Counting the levels of a power plus a logarithm

In the continuum in three dimensions, H = −∇² + V(r) (ħ = 1, mass ½), with V(r) = r² + 4 ln r. For E = 20, 15 and 10, limit the number N(ℓ) of levels below E with angular momentum ℓ, and the total Σ(2ℓ + 1)N(ℓ).

Limits and their constants are rounded outwards to the digits shown (lower ones down, upper ones up), before being turned into whole counts. The tables' limits and the percentages come from the printed numbers.

In t = ln r, N(ℓ) counts the levels of −d²/dt² − q below −λ², where λ = ℓ + ½ and q = r²(E − V). At E = 20, q = 20r² − r⁴ − 4r² ln r, which peaks at r ≈ 2.7 and vanishes at 3.83. As q ≤ 63.76 ≤ 8.5², only ℓ ≤ 7 can count (Hardy). Each nodal interval needs its own share of ∫q₊^p dt, where q₊ = max(q, 0) (Bargmann for p = 1, otherwise Glaser–Martin–Grosse–Thirring):
∫q₊ dt ≈ 68.167, times 1/2, gives N ≤ 34.09/λ
∫q₊² dt ≈ 2888.1, times 3/16, gives N ≤ 541.6/λ³
∫q₊⁴ dt ≈ 8032500, times 945/8192, gives N ≤ 926700/λ⁷
∫√q₊ dt ≈ 13.447, times 2/π, gives N ≤ 8.57, as V is monotonic (Calogero–Cohn)
Solvable wells in t, with y ∝ r^b, give both limits. Morse's c + A(2y − y²) has ⌈(√A − √(λ² − c))/|b| − ½⌉ levels. A negative count means none. Interval arithmetic proves:
(a) Aimed at ℓ = 0, y = (r/2.6)² allows q ≥ 63(2y − y²), so N ≥ ⌈3.468 − λ/2⌉.
(b) Aimed at ℓ = 5, y = (r/2.7)² allows q ≤ 11.2 + 53(2y − y²), so N ≤ ⌈3.141 − √(λ² − 11.2)/2⌉ for λ² > 11.2.
(c) Aimed at ℓ = 0, y = (r/2.7)^(3/2) allows q ≤ 65(2y − y²), so N ≤ ⌈4.875 − 2λ/3⌉.
The table has the three integral limits that depend on λ, which are to be rounded down, and the lettered ones, which are to be rounded up. Then come the range that all the limits prove, Calogero and Cohn's included, and the true N from a validated node count.
ℓ | p=1 | p=2 | p=4 | (a) | (b) | (c) | proved | N
0 | 68.2 | 4340 | 119000000 | 3.21 | none | 4.55 | 4–5 | 4
1 | 22.8 | 161 | 54300 | 2.71 | none | 3.88 | 3–4 | 3
2 | 13.7 | 34.7 | 1520 | 2.21 | none | 3.21 | 3–4 | 3
3 | 9.74 | 12.7 | 145 | 1.71 | 2.63 | 2.55 | 2–3 | 2
4 | 7.58 | 5.95 | 24.8 | 1.21 | 1.64 | 1.88 | 2 | 2
5 | 6.20 | 3.26 | 6.09 | 0.71 | 0.96 | 1.21 | 1 | 1
6 | 5.25 | 1.98 | 1.90 | 0.21 | 0.36 | 0.55 | 1 | 1
7 | 4.55 | 1.29 | 0.70 | −0.29 | −0.21 | −0.12 | 0 | 0
The total, 84, is bracketed by 4 + 9 + 15 + 14 + 18 + 11 + 13 = 84 and 5 + 12 + 20 + 21 + 18 + 11 + 13 = 100. For ℓ ≤ 7, Bargmann alone allows 516, and all the integrals 219. Numerically, as λ rises from ½, N drops at λ ≈ 1.45, 3.30, 5.17 and 7.04. These have Σλ ≈ 16.96 and Σλ³ ≈ 526.1, which are 50% and 97% of their Lieb–Thirring limits, 34.09 and 541.6.

At E = 15, q = 15r² − r⁴ − 4r² ln r, which peaks at r ≈ 2.2 and vanishes at 3.21. As q ≤ 33.92 ≤ 6.5², only ℓ ≤ 5 can count. The integrals are about 37.007, 833.97, 656120 and 10.001, so N ≤ 18.51/λ, 156.4/λ³, 75690/λ⁷ and 6.37.
(a) Aimed at ℓ = 0, y = (r/2.2)² allows q ≥ 33(2y − y²), so N ≥ ⌈2.372 − λ/2⌉.
(b) Aimed at ℓ = 4, y = (r/2.3)² allows q ≤ 7.58 + 27(2y − y²), so N ≤ ⌈2.099 − √(λ² − 7.58)/2⌉ for λ² > 7.58.
(c) Aimed at ℓ = 0, y = (r/2.2)^(3/2) allows q ≤ 34(2y − y²), so N ≤ ⌈3.388 − 2λ/3⌉.
ℓ | p=1 | p=2 | p=4 | (a) | (b) | (c) | proved | N
0 | 37.1 | 1260 | 9690000 | 2.12 | none | 3.06 | 3–4 | 3
1 | 12.4 | 46.4 | 4430 | 1.62 | none | 2.39 | 2–3 | 2
2 | 7.41 | 10.1 | 125 | 1.12 | none | 1.73 | 2 | 2
3 | 5.29 | 3.65 | 11.8 | 0.62 | 1.02 | 1.06 | 1–2 | 1
4 | 4.12 | 1.72 | 2.03 | 0.12 | 0.32 | 0.39 | 1 | 1
5 | 3.37 | 0.95 | 0.50 | −0.38 | −0.28 | −0.27 | 0 | 0
The total, 35, is bracketed by 3 + 6 + 10 + 7 + 9 = 35 and 4 + 9 + 10 + 14 + 9 = 46.

At E = 10, q = 10r² − r⁴ − 4r² ln r, which peaks at r ≈ 1.7 and vanishes at 2.51. As q ≤ 14.42 ≤ 4.5², only ℓ ≤ 3 can count. The integrals are about 16.2821, 156.106, 22190 and 6.7299, so N ≤ 8.142/λ, 29.27/λ³, 2560/λ⁷ and 4.29.
(a) Aimed at ℓ = 0, y = (r/1.7)² allows q ≥ 14(2y − y²), so N ≥ ⌈1.370 − λ/2⌉.
(b) Aimed at ℓ = 0, y = (r/1.7)^(3/2) allows q ≤ 15(2y − y²), so N ≤ ⌈2.082 − 2λ/3⌉.
ℓ | p=1 | p=2 | p=4 | (a) | (b) | proved | N
0 | 16.3 | 235 | 328000 | 1.12 | 1.75 | 2 | 2
1 | 5.43 | 8.68 | 150 | 0.62 | 1.09 | 1–2 | 1
2 | 3.26 | 1.88 | 4.20 | 0.12 | 0.42 | 1 | 1
3 | 2.33 | 0.69 | 0.40 | −0.38 | −0.25 | 0 | 0
The total, 10, is bracketed by 2 + 3 + 5 = 10 and 2 + 6 + 5 = 13.